Moment hierarchy for a compass-type model on the hexagonal close-packed lattice, K = (−1, −1)

Spins 1/2 with Pauli matrices σ = (X, Y, Z) sit on the infinite hexagonal close-packed lattice. Its 3D cell has two sites (A1, A2), and A1(1,0,0) is A1 shifted by (1,0,0) cells. Each cell's twelve bonds form two symmetry classes:
class 1, K₁ = −1: x-bonds A1–A1(1,0,0), A1–A1(0,1,0), A1–A1(1,1,0), A2–A2(1,0,0), A2–A2(0,1,0), A2–A2(1,1,0) (in a layer, making sheets)
class 2, K₂ = −1: y-bonds A1–A2, A1–A2(−1,0,0), A1–A2(0,1,0), A1–A2(0,0,1), A1–A2(−1,0,1), A1–A2(0,1,1) (between layers, making a connected net)
H = Σ K σᵞᵢσᵞⱼ counts each bond once. Here γ is the bond's own axis. Bound the ground-state energy per site, e.

Bounds and proved ranges are rounded outwards (lower ends down, upper ends up), and a tiny safety margin can shift even round values. Gaps and percentages come from the printed numbers.

Let k₁, k₂ be the means of ⟨σᵞσᵞ⟩ over each class. Then e = −3k₁ − 3k₂. Squares give a first bound. Products are symmetrized, so that anticommuting strings cancel, and a string outside H is bounded by ±1.
Call A1 site 0 and A1(1,0,0), A1(−1,0,0), A1(0,1,0), A1(0,−1,0), A1(1,1,0), A1(−1,−1,0), A2, A2(−1,0,0), A2(0,1,0), A2(0,0,1), A2(−1,0,1), A2(0,1,1) sites 1 to 12, with T₁ = X₀X₁+X₀X₂+X₀X₃+X₀X₄+X₀X₅+X₀X₆ and T₂ = Y₀Y₇+Y₀Y₈+Y₀Y₉+Y₀Y₁₀+Y₀Y₁₁+Y₀Y₁₂. For V = −7.72 + T₁ + 0.87 T₂,
  0 ≤ V² = 59.5984 − 15.44 T₁ − 13.4328 T₂ + T₁² + 1.74 T₁T₂ + 0.7569 T₂².
On average T₁ = 6k₁, T₂ = 6k₂, T₁² ≤ 24 + 12k₁, T₁T₂ = 0 and T₂² ≤ 36, so −80.64 k₁ − 80.5968 k₂ ≥ −110.8468.
Multiplying by 0.0372 gives e ≥ −4.12351 + R, with the remainder R = −0.0002 k₁ − 0.0018 k₂ (rounded away from zero). Since k₁ ≤ 1 and k₂ ≤ 1, R ≥ −0.002. So e ≥ −4.1256.

Any state bounds e from above. These repeat a unit along the given cell vectors, perhaps with commuting or disjoint gates on top, so that interval arithmetic can evaluate them on the infinite lattice.
optimized unit | repeated by | e ≤
two unentangled spins | (1,0,0) (0,1,0) (0,0,1) | −3 + 10⁻⁶
two spins with 12 commuting gates exp(−iθSᶻSᶻ), one a bond, in local axes | (1,0,0) (0,1,0) (0,0,1) | −3.1270
one 16-site cluster | (2,0,0) (1,2,−1) (0,2,1) | −3.0704
one 16-site cluster joined by four 4-site gates | (2,0,0) (1,2,1) (1,2,−1) | −3.0891

The matrix ⟨P†Q⟩ over any list of operators is positive semidefinite in every state. A ground state averaged over symmetries keeps its energy, so entries can be equated under translations and 24 point operations, and many vanish or coincide by spin symmetries and time reversal. Optimizing over the remaining entries, or moments, is a semidefinite program, whose dual certificate is verified in interval arithmetic. The list is centred on A1, with 1 included, and reach is the sum of an operator's sites' distances from the centre, in bonds. For example, with A1, A1(1,0,0), A2, A1(−1,0,0) as sites 0 to 3, the matrix's real part includes
P \ Q | X₀ | X₁ | X₃ | iZ₀Y₂
X₀ | 1 | k₁ | k₁ | k₂
X₁ | k₁ | 1 | ⟨X₁X₃⟩ | 0
X₃ | k₁ | ⟨X₁X₃⟩ | 1 | 0
iZ₀Y₂ | k₂ | 0 | 0 | 1

rung | operators added (how many) | moments | e ≥ | relative gap to −3.1270 | uncertified k₁, k₂ | seconds
1 | X, Y, Z to reach 1 (39); H's own bond strings to reach 1 (12) | 14 | −4.0525 | 30% | 0.70, 0.65 | <0.1
2 | X, Y, Z to reach 3 (459); H's own bond strings to reach 4 (228) | 507 | −4.0117 | 28% | 0.70, 0.64 | 2
3 | other Pauli strings on bonds to reach 2 (288) | 979 | −3.2466 | 3.8% | 0.46, 0.63 | 4
4 | other Pauli strings on bonds to reach 3 (960); products of spins two steps apart to reach 2 (774) | 4895 | −3.2078 | 2.6% | 0.32, 0.75 | 62

Starting from rung 3's −3.2466, each group of operators is either dropped or extended by one shell, and the extensions' gains were used to choose rung 4:
operators | e ≥ if dropped | next reach (how many) | moments | e ≥ if extended
X, Y, Z | −3.4814 | not run | – | –
H's own bond strings | −3.2466 | not run | – | –
other Pauli strings on bonds | −4.0117 | 3 (960) | 1844 | −3.2339
products of spins two steps apart | absent | 2 (774) | 3147 | −3.2141
Dropping other Pauli strings on bonds costs most, 0.7651 or 640% of that rung's gap. Of the extensions that were run, that of products of spins two steps apart gains most, 0.0325 or 27% of that rung's gap.

Rung 4 raises the −4.1256 worked out above to −3.2078, with a separate certificate that isn't printed. So −3.2078 ≤ e ≤ −3.1270, which is 0.1270 to 0.2078 below the unentangled state's −3. Minimizing and maximizing a mean under rung 3 and e ≤ −3.1270 bounds it too.
symmetry-averaged mean | rung 4, uncertified | best trial state | proved range
k₁ | 0.318 | 0.956 | 0.058 to 0.981
k₂ | 0.751 | 0.086 | 0.061 to 0.984

At other values of K₂, rung 3 and a state with commuting gates, its repeating unit and angles chosen afresh for each row, give these bounds, beside the rung's uncertified means:
K₂ | e ≥ | e ≤ | relative gap | k₁ | k₂
−1.75 | −5.3419 | −5.3285 | 0.25% | 0.07 | 0.98
−1.5 | −4.6119 | −4.5931 | 0.41% | 0.09 | 0.97
−1.25 | −3.8957 | −3.8641 | 0.82% | 0.13 | 0.94
−0.75 | −3.0873 | −3.0709 | 0.53% | 0.96 | 0.09
−0.5 | −3.0363 | −3.0313 | 0.16% | 0.99 | 0.05
0 | −3.0001 | −2.9999 | 0.0067% | 1.00 | 0.00